Sharing out the kinetic energy in H₇⁶⁺ as a piece of the simple cubic lattice

Nuclei 1–7, each of charge 1, are fixed at (0,0,0), (0,0,1), (0,1,1), (1,0,0), (1,1,1), (2,0,0) and (2,1,1), in units of 1.5. An electron in ℝ³, at distances r₁, …, r₇ from them, has H = −½Δ − 1/r₁ − … − 1/r₇ in atomic units. How well do fragments of fewer than 7 nuclei bound its ground energy E from below?

Bounds are rounded outwards (lower ones down, upper ones up). Gaps, and the percentages of them closed, come from the printed bounds.

The point group Cs makes the sites within {1,3}, {4,5} and {6,7} equivalent. The distances are
site | to 1 | to 2 | to 3 | to 4 | to 5 | to 6 | to 7
1 | 0 | 1.5 | 2.12 | 1.5 | 2.60 | 3 | 3.67
2 | 1.5 | 0 | 1.5 | 2.12 | 2.12 | 3.35 | 3.35
4 | 1.5 | 2.12 | 2.60 | 0 | 2.12 | 1.5 | 2.60
6 | 3 | 3.35 | 3.67 | 1.5 | 2.60 | 0 | 2.12

If H is an average of Hamiltonians with charges on fewer sites, E is at least the average of their ground energies, since H's ground state is a trial state for each of these fragments. If each fragment's weight is shared among its images under Cs, it's enough to match the total charges 2 on {1,3}, 1 on {2}, 2 on {4,5} and 2 on {6,7}. Single atoms do best with charge 7 each and the weights 2/7, 1/7, 2/7 and 2/7, which gives E ≥ −24.5. For more sites, a search with linear programs picks weights, and charges in steps of 0.5. Beyond pairs it skips some sets of sites, favouring the most spread out. Pairs are certified in spheroidal coordinates, larger fragments by Birman–Schwinger.

With nearest-neighbour pairs:
−½Δ − 4/r₁ − 3/r₂ (sites 1.5 apart) ≥ −10.03, weight 1/3
−½Δ − 4/r₁ − 3/r₄ (sites 1.5 apart) ≥ −10.03, weight 1/6
−½Δ − 3/r₄ − 4/r₆ (sites 1.5 apart) ≥ −10.03, weight 1/2
The charges add up: (1/3)(4) + (1/6)(4) = 2 on {1,3}; (1/3)(3) = 1 on {2}; (1/6)(3) + (1/2)(3) = 2 on {4,5}; (1/2)(4) = 2 on {6,7}. So E ≥ −(1/3)(10.03) − (1/6)(10.03) − (1/2)(10.03) ≥ −10.03.

With all pairs:
−½Δ − 3.5/r₁ − 3.5/r₅ (sites 2.60 apart) ≥ −7.49, weight 2/7
−½Δ − 3.5/r₁ − 3.5/r₇ (sites 3.67 apart) ≥ −7.08, weight 2/7
−½Δ − 3.5/r₂ − 3.5/r₆ (sites 3.35 apart) ≥ −7.18, weight 2/7
−½Δ − 3.5/r₄ − 3.5/r₅ (sites 2.12 apart) ≥ −7.83, weight 1/7
The charges add up: (2/7)(3.5) + (2/7)(3.5) = 2 on {1,3}; (2/7)(3.5) = 1 on {2}; (2/7)(3.5) + (1/7)(7) = 2 on {4,5}; (2/7)(3.5) + (2/7)(3.5) = 2 on {6,7}. So E ≥ −(2/7)(7.49) − (2/7)(7.08) − (2/7)(7.18) − (1/7)(7.83) ≥ −7.34.

With triples:
−½Δ − 2/r₁ − 2/r₃ − 2/r₆ (sites 2.12, 3, 3.67 apart) ≥ −3.75, weight 1/3
−½Δ − 2.5/r₁ − 2.5/r₅ − 2.5/r₆ (sites 2.60, 3, 2.60 apart) ≥ −5.13, weight 4/15
−½Δ − 2.5/r₂ − 2.5/r₄ − 2.5/r₅ (sites 2.12, 2.12, 2.12 apart) ≥ −5.78, weight 2/15
−½Δ − 2.5/r₂ − 2.5/r₄ − 2.5/r₇ (sites 2.12, 3.35, 2.60 apart) ≥ −5.38, weight 4/15
The charges add up: (1/3)(4) + (4/15)(2.5) = 2 on {1,3}; (2/15)(2.5) + (4/15)(2.5) = 1 on {2}; (4/15)(2.5) + (2/15)(5) + (4/15)(2.5) = 2 on {4,5}; (1/3)(2) + (4/15)(2.5) + (4/15)(2.5) = 2 on {6,7}. So E ≥ −(1/3)(3.75) − (4/15)(5.13) − (2/15)(5.78) − (4/15)(5.38) ≥ −4.83.

With quadruples:
−½Δ − 1.5/r₁ − 1.5/r₂ − 1.5/r₅ − 2/r₆ (sites 1.5, 2.60, 3, 2.12, 3.35, 2.60 apart) ≥ −3.76, weight 1/5
−½Δ − 1.5/r₁ − 1.5/r₂ − 2/r₅ − 2/r₆ ≥ −4.22, weight 1/5
−½Δ − 1.5/r₁ − 2/r₃ − 1.5/r₄ − 2/r₇ (sites 2.12, 1.5, 3.67, 2.60, 3, 2.60 apart) ≥ −4.14, weight 2/5
−½Δ − 2/r₂ − 1.5/r₄ − 2/r₅ − 2/r₆ (sites 2.12, 2.12, 3.35, 2.12, 1.5, 2.60 apart) ≥ −4.80, weight 1/5
The charges add up: (1/5)(1.5) + (1/5)(1.5) + (2/5)(3.5) = 2 on {1,3}; (1/5)(1.5) + (1/5)(1.5) + (1/5)(2) = 1 on {2}; (1/5)(1.5) + (1/5)(2) + (2/5)(1.5) + (1/5)(3.5) = 2 on {4,5}; (1/5)(2) + (1/5)(2) + (2/5)(2) + (1/5)(2) = 2 on {6,7}. So E ≥ −(1/5)(3.76) − (1/5)(4.22) − (2/5)(4.14) − (1/5)(4.80) ≥ −4.22.

All 7 nuclei together, with 9 Sturmian shells each, give −3.839 ≤ E ≤ −3.825 in 1.9 s. Gaps are measured from −3.825.
fragments | site sets tried | lower | gap/(−E) | previous gap closed | added time
atoms | 4 | −24.5 | 541% | – | –
nearest-neighbour pairs | 3 | −10.03 | 162% | 70% | 0.4 s
all pairs | 12 | −7.34 | 92% | 43% | 0.5 s
triples | 13 | −4.83 | 26% | 71% | 17 s
quadruples | 10 | −4.22 | 10% | 61% | 37 s

By weight, the chosen pairs are 3.05 apart, against 2.38 over all 21 pairs. Searching again without one pair and its equivalents takes −7.34 to −7.41 for {1,5}, −7.41 for {2,6}, −7.38 for {1,7} and −7.35 for {4,5}. The pair bound lets each fragment choose its own state, with these uncertified moments:
state | ⟨−½Δ⟩ | ⟨1/r⟩ at 1,3 | ⟨1/r⟩ at 2 | ⟨1/r⟩ at 4,5 | ⟨1/r⟩ at 6,7
{1,5}, charges 3.5, 3.5 | 6.05 | 1.93 | – | 1.93 | –
{1,7}, charges 3.5, 3.5 | 6.12 | 1.89 | – | – | 1.89
{2,6}, charges 3.5, 3.5 | 6.11 | – | 1.90 | – | 1.90
{4,5}, charges 3.5, 3.5 | 5.89 | – | – | 1.96 | –
all 7 | 0.74 | 0.696 | 0.745 | 0.772 | 0.447
On average they pay 6.06 of kinetic energy for 13.4 of attraction, where the real state pays 0.74 for 4.6.

The nuclei repel by at least 9.703, so the −10.03 from nearest-neighbour pairs, unlike the atoms' bound, puts this geometry above −0.5, the energy of hydrogen and 6 distant bare nuclei.